Contact forces on a line: energy bounds for AAAABB with masses 4 : 1

Particles on a continuous line, at zero total momentum, have H = Σpᵢ²/2mᵢ − Σgᵢⱼ δ(xᵢ − xⱼ), with ħ = 1, masses m_A = 4 and m_B = 1, and couplings g_AA = 3, g_AB = 2 and g_BB = 0. Like particles are bosons. Bound the bottom E of the spectrum of AAAABB, and test its stability.

Bounds given as decimals are rounded outwards (lower ones down, upper ones up), and decimal values of ε down. Percentages come from the printed numbers.

Pairs. If the kinetic energy is shared out as Σaᵢⱼpᵢⱼ², with pᵢⱼ conjugate to xᵢ − xⱼ, each attractive pair contributes at least −g²/4a. With μ the reduced mass, the naive a = 1/(10μ) drops the pairs' overall motion, and Hall and Post's a = (mᵢ + mⱼ)/(2μΣm) does not. Their optimized version also mixes spectators' momenta into each pᵢⱼ (particles are numbered alphabetically). Percentages are gaps to the best upper bound, relative to its size.
The attractive pairs AA and AB get a = (1/20, 1/8) and E ≥ 6 × (−45) + 8 × (−8) = −334 (151%), or a = (1/9, 25/144) and E ≥ 6 × (−81/4) + 8 × (−144/25) = −8379/50 (26%). With p₁₂ = (p₁ − p₂)/2 and p₁₅ = (p₁ − p₅)/2 + (3/8)(p₂ + p₃ + p₄ + p₆), the shares can be a = (0.1200, 0.1600), rounded down, and E ≥ −162.5 (22%).

Orderings. Cut space into the orderings of the particles, and split each contact's g into shares y and y′ for the two orderings that meet there. In one ordering, give the particles numbers u that step up by y from left to right. Completing the squares |∂ᵢΨ + 2mᵢuᵢΨ|², with Σmu shifted to 0, absorbs those shares and leaves the energy ε = −2[Σmu² − (Σmu)²/Σm], so E ≥ min ε. One choice is y = g/2. Another is Barta's, 2mᵢuᵢ = −∂ᵢ ln ψ for ψ = exp(−Σκᵢⱼ|xᵢ − xⱼ|) with κ = μg, and then ε is ψ's local energy. Mirror images are counted together.
Here κ = 6 (AA), 8/5 (AB) and 0 (BB).
ordering | ε for y = g/2 | 2mu from ψ | its ε
AAAABB | −1148/9 | −106/5, −46/5, 14/5, 74/5, 32/5, 32/5 | −3402/25
AAABAB | −138 | −106/5, −46/5, 14/5, 16/5, 18, 32/5 | −3346/25
AAABBA | −1070/9 | −106/5, −46/5, 14/5, 16/5, 16/5, 106/5 | −3354/25
AABAAB | −5009/36 | −106/5, −46/5, 0, 6, 18, 32/5 | −3306/25
AABABA | −1298/9 | −106/5, −46/5, 0, 6, 16/5, 106/5 | −3314/25
AABBAA | −116 | −106/5, −46/5, 0, 0, 46/5, 106/5 | −3338/25
ABAAAB | −1235/9 | −106/5, −16/5, −6, 6, 18, 32/5 | −3282/25
ABAABA | −569/4 | −106/5, −16/5, −6, 6, 16/5, 106/5 | −658/5
BAAAAB | −529/4 | −32/5, −18, −6, 6, 18, 32/5 | −3274/25
Halving is limited by AABABA, where u = (0, 3/2, 5/2, 7/2, 9/2, 11/2) and E ≥ −2[411/2 − 49²/18] = −1298/9 (8.4%). Barta's choice is limited by AAAABB, and gives E ≥ −3402/25 (2.3%).

Best shares. Maximizing min ε, with y + y′ ≥ g at each contact, is a convex problem, whose solution is rounded here. The last column compares its multipliers with the orderings' probabilities in the best one-term trial state shown below, each rounded so that they add up to 1.
ordering | y | ε | probability
AAAABB | 1.5, 1.5, 1.5, 1.23, 0 | −133.1 | 0.259 / 0.249
AAABAB | 1.5, 1.5, 1.136, 0.77, 0.924 | −133.1 | 0.131 / 0.130
AAABBA | 1.5, 1.5, 1.21, 0, 1.076 | −133.1 | 0.040 / 0.039
AABAAB | 1.5, 1.049, 0.864, 1.5, 0.949 | −133.1 | 0.118 / 0.118
AABABA | 1.5, 1.115, 0.79, 0.854, 1.051 | −133.2 | 0.036 / 0.036
AABBAA | 1.5, 1.146, 0, 1.146, 1.5 | −133.1 | 0.014 / 0.014
ABAAAB | 0.969, 0.951, 1.5, 1.5, 0.973 | −133.1 | 0.145 / 0.148
ABAABA | 1.027, 0.885, 1.5, 0.885, 1.027 | −133.1 | 0.022 / 0.022
BAAAAB | 1.031, 1.5, 1.5, 1.5, 1.031 | −133.1 | 0.235 / 0.244
So E ≥ −133.2, and with six decimals in y, E ≥ −133.069 (0.013%, 0.09 s).

Upper bounds. The state exp(−Σ c × gap between neighbours) is continuous if each rate c depends only on the two groups that the gap separates, and an ordering then has weight Π1/c, as does its mirror image.
Barta's ψ has c = 106/5 (A|AAABB), 32/5 (B|AAAAB), 152/5 (AA|AABB), 122/5 (AB|AAAB), 64/5 (BB|AAAA), 138/5 (AAA|ABB) and 152/5 (AAB|AAB), and the weighted mean of its ε gives E ≤ −133.0. A sum of six such terms gives −133.052 (0.2 s).

Result. The same method bounds the fragments, whose energies are the break-up thresholds. For the whole cluster, −133.069 ≤ E ≤ −133.052. The thresholds obey E(AAAAB) ≥ −111.428, E(AAAA) + E(BB) ≥ −90.000, E(AAABB) ≥ −60.779 and E(AAAB) + E(AB) ≥ −49.914, and the rest are no lower than the last, so AAAABB is stable by at least 21.